Seven quantum particles joined as a network of 12 bonds: bounds from springs

Seven distinguishable particles of mass 1 move in the three-dimensional continuum at zero total momentum. They are bonded along 12, 16, 17, 26, 27, 34, 37, 45, 47, 56, 57, 67, and H = Σpᵢ²/2mᵢ + Σ_bonds v(r), with ħ = 1. Bound the ground-state energy E for v = √r and v = r³.

Bounds are rounded outwards (lower ones down, upper ones up), and the constants in their formulas in the safe direction; error margins can move even an exact value by one in its last digit. Percentages come from the printed numbers.

If the kinetic energy is at least Σap², with each p conjugate to its bond, then E is at least the sum of the lowest levels e(a) of ap² + v. The naive split divides each particle's 1/2m equally among its bonds. Any springs kr²/2 on the bonds give a split that wastes nothing: if their ground state has ⟨r²⟩ = (3/2)D on a bond, then a = kD²/2 and p = Σₗ⟨rₗ·r⟩pₗ/⟨r²⟩ (optimized Hall–Post). In the tables D, a and e are rounded down in turn, and sums count each bond of a row. For k = 1 the normal modes' z = ω² solve (z − 4)²(z − 7)(z³ − 9z² + 23z − 17) = 0, and are 1.32, 2.46, 4, 4, 5.21, 7, so Σω = ΣD ≈ 11.65.
bonds | naive a | D | a
12 | 1/6 + 1/6 = 1/3 | 0.999999 | 0.499999
16, 26 | 1/6 + 1/8 = 7/24 | 0.961408 | 0.462152
17, 27 | 1/6 + 1/12 = 1/4 | 0.927835 | 0.430438
34 | 1/4 + 1/6 = 5/12 | 1.099277 | 0.604204
37 | 1/4 + 1/12 = 1/3 | 1.041954 | 0.542834
45 | 1/6 + 1/6 = 1/3 | 1.037763 | 0.538476
47 | 1/6 + 1/12 = 1/4 | 0.927835 | 0.430438
56 | 1/6 + 1/8 = 7/24 | 0.999172 | 0.499172
57 | 1/6 + 1/12 = 1/4 | 0.912994 | 0.416779
67 | 1/8 + 1/12 = 5/24 | 0.851480 | 0.362509

For v = √r, scaling gives e(a) ≥ 1.83339 a^(1/5). The best springs obey k ∝ 1/D^(3/4), solved by iteration (0.06 s) and rounded.
bond | naive e | e at k = 1 | tuned k | D | a | e
12 | 1.471 | 1.59605 | 0.87 | 1.05851 | 0.48739 | 1.58792
16 (×2) | 1.432 | 1.57112 | 0.9 | 1.00903 | 0.45816 | 1.56840
17 (×2) | 1.389 | 1.54894 | 0.93 | 0.96809 | 0.43579 | 1.55278
34 | 1.538 | 1.65764 | 0.78 | 1.22388 | 0.58417 | 1.64650
37 | 1.471 | 1.62251 | 0.82 | 1.14395 | 0.53653 | 1.61872
45 | 1.471 | 1.61989 | 0.83 | 1.12093 | 0.52144 | 1.60951
47 | 1.389 | 1.54894 | 0.91 | 0.99137 | 0.44718 | 1.56081
56 | 1.432 | 1.59552 | 0.87 | 1.05584 | 0.48493 | 1.58631
57 | 1.389 | 1.53899 | 0.94 | 0.95914 | 0.43237 | 1.55033
67 | 1.339 | 1.49664 | 1 | 0.87905 | 0.38636 | 1.51583
Summing over bonds gives E ≥ 17.142 (naive), 18.91630 (k = 1) and 18.91829 (tuned k). Parabolas α + 0.237 kr²/2 that touch v lie above it, so envelope theory gives Σα + (3/2)Σω ≤ 12.012 + 16.444 × √0.237, and E ≤ 20.018. A Gaussian with variances sD has ⟨H⟩ ≤ 4.1109/s + 14.907 s^(1/4), so E ≤ 19.003 at s = 1.08. Write it as exp(−ρ²/4s). Any function of this hyperradius ρ sees at most −0.91354∇² + 7.3137 √ρ in 18 dimensions, the operator that reproduces those terms, so E ≤ 18.986.
Thus 18.91829 ≤ E ≤ 18.986. Relative to the best upper bound, the three splits fall short by 9.7%, 0.37% and 0.36%, and the envelope misses by 5.4%. Tuning the springs closes 3% of the gap left at k = 1.

For v = r³, scaling gives e(a) ≥ 3.45056 a^(3/5). The best springs obey k ∝ √D, solved by iteration (0.06 s) and rounded.
bond | naive e | e at k = 1 | tuned k | D | a | e
12 | 1.784 | 2.27651 | 0.96 | 1.025978 | 0.505262 | 2.29086
16 (×2) | 1.647 | 2.17150 | 0.95 | 0.989860 | 0.465415 | 2.18068
17 (×2) | 1.501 | 2.08082 | 0.93 | 0.959419 | 0.428025 | 2.07382
34 | 2.040 | 2.55034 | 1 | 1.107030 | 0.612757 | 2.57195
37 | 1.784 | 2.39160 | 0.98 | 1.055912 | 0.546325 | 2.40082
45 | 1.784 | 2.38006 | 0.98 | 1.057151 | 0.547608 | 2.40420
47 | 1.501 | 2.08082 | 0.93 | 0.951830 | 0.421280 | 2.05414
56 | 1.647 | 2.27425 | 0.96 | 1.027274 | 0.506540 | 2.29434
57 | 1.501 | 2.04095 | 0.92 | 0.942607 | 0.408713 | 2.01716
67 | 1.346 | 1.87707 | 0.89 | 0.885757 | 0.349131 | 1.83519
Summing over bonds gives E ≥ 19.683 (naive), 26.37624 (k = 1) and 26.37766 (tuned k). Parabolas α + 2.95 kr²/2 that touch v lie below it, so envelope theory gives Σα + (3/2)Σω ≥ −4.880 + 17.032 × √2.95, and E ≥ 24.373. A Gaussian with variances sD has ⟨H⟩ ≤ 4.2582/s + 76.238 s^(3/2), so E ≤ 26.467 at s = 0.268. Functions of its hyperradius see at most −0.94627∇² + 0.95899 ρ³ in 18 dimensions, so E ≤ 26.445.
Thus 26.37766 ≤ E ≤ 26.445. Relative to the best upper bound, the three splits fall short by 26%, 0.26% and 0.25%, and the envelope misses by 7.8%. Tuning the springs closes 2% of the gap left at k = 1.